Bounds on the magnetization of the Emery model on the Cu₂O₃ ladder

Spin-½ holes move on an infinite one-dimensional lattice with sites A, B, C, D and E in each cell. A and B are copper, and the rest oxygen. Each cell's bonds, with the far end's cell offset in brackets, are of three types:
  α (Cu–O): A–C, B–D, C–A(1), D–B(1), with t = 1, V = 0.5
  β (Cu–O): A–E, B–E, with t = 1, V = 0.5
  γ (O–O): C–E, D–E, C–E(1), D–E(1), with t = 0.5, V = 0
Coordination numbers are 3 for A and B, 4 for C and D, and 6 for E.

  H = Σ_bonds [−t T_ij + V n_i n_j] + Σ_sites [U d_i + ε n_i],

with T_ij = Σ_σ (c†_iσ c_jσ + h.c.), n_i = n_i↑ + n_i↓ and d_i = n_i↑ n_i↓. Here U = 6, ε = 0 on A and B; U = 4, ε = 2 on C, D and E. There are n = 2/5 holes per site, or 2 per cell. Let m be twice the total Sᶻ per site, and e(m) the lowest energy per site at that m. How large can m be in a ground state, with and without a field term −b m?

Bounds are rounded outwards (lower ones down, upper ones up), and the lines' intercepts down. Percentages come from the printed numbers, and the percentage of saturation is rounded up.

Lower bounds come from Anderson's argument. In a symmetry-averaged state equivalent terms have equal means, so one cell of H − μ Σ n_i − 2bSᶻ has the same mean as any cluster operator h with the same total coefficient for each type of term. That mean is at least the lowest level of h over all particle numbers. The equivalent sites are A ~ B and C ~ D. The coefficients are optimized on the sites C0 A1 C1 E1, and then on A0 B0 C0 D0 E0 A1 B1 E1, in 7 s a point. Sites are named by position, so B1 is site B of cell 1. Upper bounds are from matrix-product states of bond dimension up to 56. The gap between the two is given relative to the energy 0.469 that the lowest trial state gains over uncorrelated sites, filled at random so as to minimize just the on-site terms. These have energy 0.

At m = 2/15, with sites numbered from 1 as listed, the coefficients on four sites, at μ = −0.57 and b = 0, round to
  h = −4(T_12 + T_23)/2 − 2 T_24 − 2(T_14 + T_34)/2 + 12 d_2 + 8(d_1 + d_3)/2 + 4 d_4 + 2(n_1 n_2 + n_2 n_3)/2 + n_2 n_4 + 5.14(n_1 + n_3)/2 + 2.57 n_4 + 1.14 n_2.
With 0, 1, 2, … holes the lowest levels are about 0.00, −2.294, −2.297, 1.49, 7.08, 13.94, 22.25, 33.62, 53.70. The proved minimum gives e ≥ [−2.2973 − 0.57 × 2]/5 ≥ −0.688.

At m = 4/15, the coefficients on four sites, at μ = 1.226 and b = 1.353, round to
  h = −4(T_12 + T_23)/2 − 2 T_24 − 2(T_14 + T_34)/2 + 12 d_2 + 8(d_1 + d_3)/2 + 4 d_4 + 2(n_1 n_2 + n_2 n_3)/2 + n_2 n_4 + 1.548(n_1 + n_3)/2 + 0.774 n_4 − 2.452 n_2 − 5.412 Sᶻ_2 − 5.412(Sᶻ_1 + Sᶻ_3)/2 − 2.706 Sᶻ_4.
The levels are about 0.00, −7.368, −7.369, −6.60, −4.01, 0.71, 7.93, 16.52, 35.74. The proved minimum gives e ≥ [−7.3690 + 1.226 × 2 + 1.353 × 4/3]/5 ≥ −0.623.

The table's other lower bounds, including all those on 8 sites, come from separate certificates that are not shown. Unless stated otherwise, what follows uses the better lower bound in each row. Full polarization is m = 2/5. Each certificate holds at every m, as a line of slope b below e(m).
m | lower bound, 4 sites | lower bound, 8 sites | upper bound | gap | the better bound's line
0 | −0.688 | −0.541 | −0.469 | 15% | −0.541
2/15 | −0.688 | −0.532 | −0.462 | 15% | −0.55 + 0.132m
1/5 | −0.681 | −0.517 | −0.455 | 13% | −0.586 + 0.344m
4/15 | −0.623 | −0.494 | −0.440 | 12% | −0.586 + 0.344m
2/5 | −0.436 | −0.433 | −0.395 | 8.1% | –
At full polarization any large enough b will do, so no line is listed.

Without a field, no line may lie above a trial energy at the ground state's m. Here the state with m = 0 reaches −0.469, so m ≤ (−0.469 + 0.586)/0.344 ≤ 0.35. That is 88% of saturation at most. By convexity and spin reversal e(0) is the minimum, so full polarization costs at least −0.433 + 0.469 = 0.036 and at most −0.395 + 0.541 = 0.146 per site. To beat the state with m = 1/5, saturation needs b ≥ (−0.433 + 0.455)/0.2 ≥ 0.110.

Convexity also brackets the field that holds a given m between chords (lower limits under 0.01 are left out):
  m = 2/15: b ≤ (−0.395 + 0.532)/(4/15) ≤ 0.52
  m = 1/5: b ≤ (−0.395 + 0.517)/0.2 ≤ 0.61
  m = 4/15: b ≤ (−0.395 + 0.494)/(2/15) ≤ 0.75